Spectral gap of a quantum graph with 14 vertices and 19 wires

The wires are AB, AD, AI, AJ, BC, BL, CE, CF, DG, DJ, EF, EM, FH, FK, GI, GN, HI, HJ, HK of length 1. The Hamiltonian is −d²/dx², with ψ continuous and outgoing slopes that add up to zero at each vertex, so λ₁ = 0. Bound the gap λ₂. How far does it fall when a wire is cut at its midpoint?

Bounds are rounded outwards (lower ones down, upper ones up). Percentages and ratios come from the printed bounds.

Cutting BL, EM or GN disconnects the graph, so rearrangement compares it only with an interval of the same length 19 (Nicaise): λ₂ ≥ π²/361 ≥ 0.0273.

From above, take ψ linear on each wire, with A = −3, B = 2, C = 6, D = −5, E = 8, F = 5, G = −7, H = 0, I = −4, J = −3, K = 3, L = 2, M = 9, N = −8.

wire | ℓ | ∫ψ′² | ∫ψ | ∫ψ²
AB | 1 | 25 | −1/2 | 7/3
AD | 1 | 4 | −4 | 49/3
AI | 1 | 1 | −7/2 | 37/3
AJ | 1 | 0 | −3 | 9
BC | 1 | 16 | 4 | 52/3
BL | 1 | 0 | 2 | 4
CE | 1 | 4 | 7 | 148/3
CF | 1 | 1 | 11/2 | 91/3
DG | 1 | 4 | −6 | 109/3
DJ | 1 | 4 | −4 | 49/3
EF | 1 | 9 | 13/2 | 43
EM | 1 | 1 | 17/2 | 217/3
FH | 1 | 25 | 5/2 | 25/3
FK | 1 | 4 | 4 | 49/3
GI | 1 | 9 | −11/2 | 31
GN | 1 | 1 | −15/2 | 169/3
HI | 1 | 16 | −2 | 16/3
HJ | 1 | 9 | −3/2 | 3
HK | 1 | 9 | 3/2 | 3
all | 19 | 142 | 4 | 1297/3

With its mean removed, λ₂ ≤ 142/(1297/3 − 4²/19) = 8094/24595 ≤ 0.3291.

On all such functions, ∫ψ′² − 0.3∫ψ² has the diagonal (3.6, 2.7, 2.7, 2.7, 2.7, 3.6, 2.7, 3.6, 2.7, 2.7, 1.8, 0.9, 0.9, 0.9) and the off-diagonals −1.05 for ℓ = 1. Of its pivots 3.60, 2.39, 2.24, 2.35, 2.21, 2.03, 2.23, 3.06, 1.21, −0.621, 3.38, 0.589, 0.382, 0.140, one is negative, so these functions' gap exceeds 0.3. The rest of a general ψ vanishes at the vertices, adds its energy without a cross term, and costs at least π². By Cauchy–Schwarz, 1/λ₂ ≤ 1/0.3 + 1/π², so λ₂ ≥ 0.2911. Dividing the wires into equal elements, the same two arguments give:

length | nodes | lower | upper | width/upper | time
1 | 14 | 0.316 | 0.327 | 3.4% | 2 ms
1/2 | 33 | 0.3179 | 0.3206 | 0.84% | 2 ms
1/4 | 71 | 0.31832 | 0.31898 | 0.21% | 4 ms
1/8 | 147 | 0.31841 | 0.31858 | 0.053% | 20 ms

On a wire of length ℓ, a solution of energy k² is fixed by its end values, which allows an exact count. The number of levels below k² is Σ⌊kℓ/π⌋ plus the number of negative Gaussian pivots of the vertex matrix with diagonal Σ cot kℓ and off-diagonals −1/sin kℓ.

Here every kℓ is below π, so only the pivots count.

k | pivots, A to N | count
0.5643 | 6.32, 4.19, 3.90, 4.10, 3.84, 3.43, 3.88, 5.30, 1.99, −1.78, 4.51, 0.967, 0.568, 0.00010 | 1
0.56431 | 6.32, 4.19, 3.90, 4.10, 3.84, 3.43, 3.88, 5.30, 1.99, −1.78, 4.51, 0.967, 0.568, −2.8×10⁻⁵ | 2

The count alone gives 0.318434 ≤ λ₂ ≤ 0.318446, and its lower bound is 12 times the first one.

A cut only removes a constraint, so it cannot raise λ₂. The same count is repeated for each wire that lies on a loop.

cut | trial ψ at its vertices | new λ₂ ≥ | new λ₂ ≤ | change of midpoint
AB | −3, 2 | 0.14499 | 0.14500 | −54%
FH | 5, 0 | 0.22373 | 0.22374 | −30%
BC | 2, 6 | 0.16842 | 0.16843 | −47%
HI | 0, −4 | 0.22317 | 0.22318 | −30%
EF | 8, 5 | 0.25073 | 0.25074 | −21%
GI | −7, −4 | 0.24048 | 0.24049 | −24%
HJ | 0, −3 | 0.24051 | 0.24052 | −24%
HK | 0, 3 | 0.26436 | 0.26437 | −17%
AD | −3, −5 | 0.29298 | 0.29299 | −8.0%
CE | 6, 8 | 0.27709 | 0.27710 | −13%
DG | −5, −7 | 0.28150 | 0.28151 | −12%
DJ | −5, −3 | 0.29336 | 0.29337 | −7.9%
FK | 5, 3 | 0.28727 | 0.28728 | −9.8%
AI | −3, −4 | 0.31395 | 0.31397 | −1.4%
CF | 6, 5 | 0.31276 | 0.31277 | −1.8%
AJ | −3, −3 | 0.31837 | 0.31838 | −0.02%

Among these, the largest fall is 54%, for AB.